Ten spins with all-to-all anisotropic exchange: bounds from sums of squares

Ten spins ½ in a fully symmetric state have antiferromagnetic couplings along x and antiferromagnetic ones along y, in a field (10, 0, 5). On the 11 states of S = 5, with [S_x, S_y] = iS_z,
H = 2 S_x² + S_y² − 10 S_x − 5 S_z.
Bound the lowest eigenvalue E.

Bounds are rounded outwards (lower ones down, upper ones up). Gaps and percentages come from the printed numbers, unless stated otherwise.

A coherent state along the unit vector n has ⟨S_x²⟩ = 22.5 n_x² + 2.5, so ⟨H⟩ = 45 n_x² + 22.5 n_y² − 50 n_x − 25 n_z + 7.5. At n = (0.425, 0, √0.819375), E ≤ −28.251. At the unrounded minimum the curvatures of ⟨H⟩/S are 14.52 and 20.27, so harmonic fluctuations would lower its −28.2517 by (√20.27 − √14.52)²/4, to −28.3713 (uncertified). With m the projection on the unrounded best n, the states m = 4 and 3 lie 17.4 and 32.9 above m = 5, and |⟨5|H|3⟩| ≈ 2.14. Mixing m ≥ 3 gives E ≤ −28.3932, m ≥ 1 gives E ≤ −28.3983 and m ≥ −3 gives E ≤ −28.3985.

Berezin–Lieb. H is an integral over coherent-state projectors, which resolve the identity, of a function found by S_x → 6 n_x and S_x² → 6·6.5 n_x² − 3. So E is at least that function's minimum on the sphere. The function is 78 n_x² + 39 n_y² − 60 n_x − 30 n_z − 9. Adding 15.99 (n² − 1) and completing squares, E ≥ −9 − 15.99 − 30²/93.99 − 15²/15.99 ≥ −48.637.

Real squares. Adding 0.49 times the Casimir S_x² + S_y² + S_z² = 30 gives H + 14.7 = 2.49 S_x² + 1.49 S_y² + 0.49 S_z² − 10 S_x − 5 S_z. Completing each square, E ≥ −14.7 − 5²/2.49 − 2.5²/0.49 ≥ −37.496. Equality would need the sharp values S_x ≈ 2.01, S_y = 0 and S_z ≈ 5.10, against ΔS_x ΔS_y ≥ |⟨S_z⟩|/2 ≈ 2.55.

Complex squares are positive too, and bring in the commutators:
A = 2.359 S_x + 1.762 iS_y − 4.938, A†A = 5.564881 S_x² + 3.104644 S_y² − 23.297484 S_x − 4.156558 S_z + 24.383844,
B = 0.359 S_z − 0.124 iS_y − 1.619, B†B = 0.015376 S_y² + 0.128881 S_z² − 0.044516 S_x − 1.162442 S_z + 2.621161.
With 0.359 times the Casimir,
H + 10.77 = 2.359 S_x² + 1.359 S_y² + 0.359 S_z² − 10 S_x − 5 S_z = A†A/2.359 + B†B/0.359 + r S_y² − 4.938²/2.359 − 1.619²/0.359,
where r = 1.359 − 1.762²/2.359 − 0.124²/0.359 ≈ 8.5×10⁻⁵ > 0. So E ≥ −10.77 − 4.938²/2.359 − 1.619²/0.359 ≥ −28.4079.

Diagonalization gives E ≤ −28.398511, which is about 0.147 below the best coherent state's −28.2517. Gaps are shares of that 0.147. The ground state's unrounded moments give ⟨A†A/2.359⟩ ≈ 0.00096, ⟨B†B/0.359⟩ ≈ 0.0081 and ⟨r S_y²⟩ ≈ 0.00026. The harmonic estimate is too high by 19%. The best sums of squares of polynomials of degree d in the spin give these bounds, beside the (uncertified) moments of their dual solutions. Each row has its own certificate, which isn't printed, so d = 1 can beat the rounded squares above.
d | operators | E ≥ | gap | ⟨S_x²⟩ | ⟨S_y²⟩ | ⟨S_z²⟩ | ⟨S_x⟩ | ⟨S_z⟩ | time
1 | 4 | −28.407384 | 6.0% | 6.08 | 3.03 | 20.89 | 2.09 | 4.53 | 30 ms
2 | 9 | −28.398515 | 0.0027% | 6.10 | 3.00 | 20.90 | 2.10 | 4.53 | 0.1 s
exact | – | −28.398512 | – | 6.10 | 3.00 | 20.90 | 2.10 | 4.53 | –

For other spins, with the linear terms multiplied by S/5, the energy, that scale and each method's gap are below. The row S = 5 uses the figures above, and the others unrounded ones.
S | E ≤ | scale | Berezin–Lieb | real squares | d = 1 | d = 2
5/2 | −5.499 | 0.0658 | 16513% | 6784% | 10% | ≤0.01%
5 | −28.398 | 0.147 | 13768% | 6189% | 6.0% | 0.0027%
10 | −126.576 | 0.307 | 12708% | 5992% | 3.2% | ≤0.01%
20 | −532.432 | 0.626 | 12221% | 5907% | 1.6% | ≤0.01%